Casimir bounds for a Heisenberg magnet on the infinite dice lattice

Site i has spin sᵢ and spin vector Sᵢ (ħ = 1), for which its name also stands. Letters name the sites of a cell, subscripts give the cell's coordinates, and H is the sum of h over all translations. Enclose the ground-state energy per cell, e₀, for
  (a) h = 2a₀₀·b₀₀ + 2a₁₀·b₀₀ + 2a₀₁·b₀₀ + a₁₀·c₀₀ + a₀₁·c₀₀ + a₁₁·c₀₀, with spin 1/2 on sites a and c; 5/2 on site b
  (b) h = a₀₀·b₀₀ + a₁₀·b₀₀ + a₀₁·b₀₀ + a₁₀·c₀₀ + a₀₁·c₀₀ + a₁₁·c₀₀, with spin 3/2 on sites a and c; 1/2 on site b

Bounds are rounded outwards (lower ones down, upper ones up). Percentages come from the rounded numbers as printed.

(a) Giving each term its own lowest eigenvalue, e₀ ≥ −51/4. Larger blocks can do better, and the addition of angular momenta solves some of them. Translates of a term count as the same term.

If the spins of two groups of sites add up to p ≥ q, the scalar product of their spin vectors is at least −q(p + 1). Allowing stars (a site with some of its neighbours), write h as the sum of the left sides in
  a₁₁·(b₁₀ + b₀₁ + b₁₁) ≥ −(1/2)·(17/2) = −17/4
  a₁₁·(c₀₀ + b₁₀ + c₁₀ + b₀₁ + c₀₁ + b₁₁) ≥ −(1/2)·10 = −5
The shared terms add up: 1 + 1 = 2 for a₀₁·b₀₀, a₁₀·b₀₀, a₀₀·b₀₀. So e₀ ≥ −37/4 = −9.25. Allowing bipartite blocks (two groups with every bond between them) gains nothing.

For an upper bound, take the state, repeated under the translations (x, y) with y even, with
  c₁₁ + b₂₁ + c₁₂ + b₂₂ (spin 6) and a₂₂ coupled to spin 11/2 down, with scalar product −7/2 and ⟨c₁₁ᶻ⟩ = ⟨c₁₂ᶻ⟩ = −77/156, ⟨b₂₁ᶻ⟩ = ⟨b₂₂ᶻ⟩ = −385/156, ⟨a₂₂ᶻ⟩ = 11/26
  a₀₁ᶻ = 1/2
In a group of sites at its largest spin p, Sᵢ acts as sᵢ/p times the group's spin, and an inner bond gives sᵢsⱼ. The moments follow from a rule: if spins p and q are coupled to total spin S with Sᶻ = S, the first has the mean z component [S(S+1) + p(p+1) − q(q+1)]/(2S + 2). A bond between separate factors of the state gives ⟨Sᵢᶻ⟩⟨Sⱼᶻ⟩. Two cells give e₀ ≤ [2·(−35/24) + 2·(−385/156)·(11/26) + 2·(−385/156)·(1/2) − 7/24 + (−77/156)·(1/2) + (−77/156)·(1/2) + 2·(1/2)·(−385/156) + 2·(−385/156)·(1/2) + 2·(−35/24) + (−77/156)·(1/2) + (−77/156)·(11/26) − 7/24]/2 = −2849/338 ≤ −8.4289.

Hence −9.25 ≤ e₀ ≤ −8.4289, a gap of 9.7% of the trial energy's depth below the spectrum's mean (at 0).

(b) Term by term, e₀ ≥ −15.

Allowing stars, write h as the sum of the left sides in
  a₁₁·(c₀₀ + b₁₀ + c₁₀ + b₀₁ + c₀₁ + b₁₁) ≥ −(3/2)·7 = −21/2
So e₀ ≥ −21/2 = −10.5. Allowing bipartite blocks gains nothing.

For an upper bound, take the state, repeated in every cell, with
  a₀₀ᶻ = −3/2, b₀₀ᶻ = 1/2, c₀₀ᶻ = 3/2
This gives ⟨h⟩ = (−3/2)·(1/2) + (1/2)·(−3/2) + (1/2)·(−3/2) + (3/2)·(−3/2) + (3/2)·(−3/2) + (3/2)·(−3/2) = −9.

Hence −10.5 ≤ e₀ ≤ −9, a gap of 17% of the trial energy's depth below the spectrum's mean (at 0).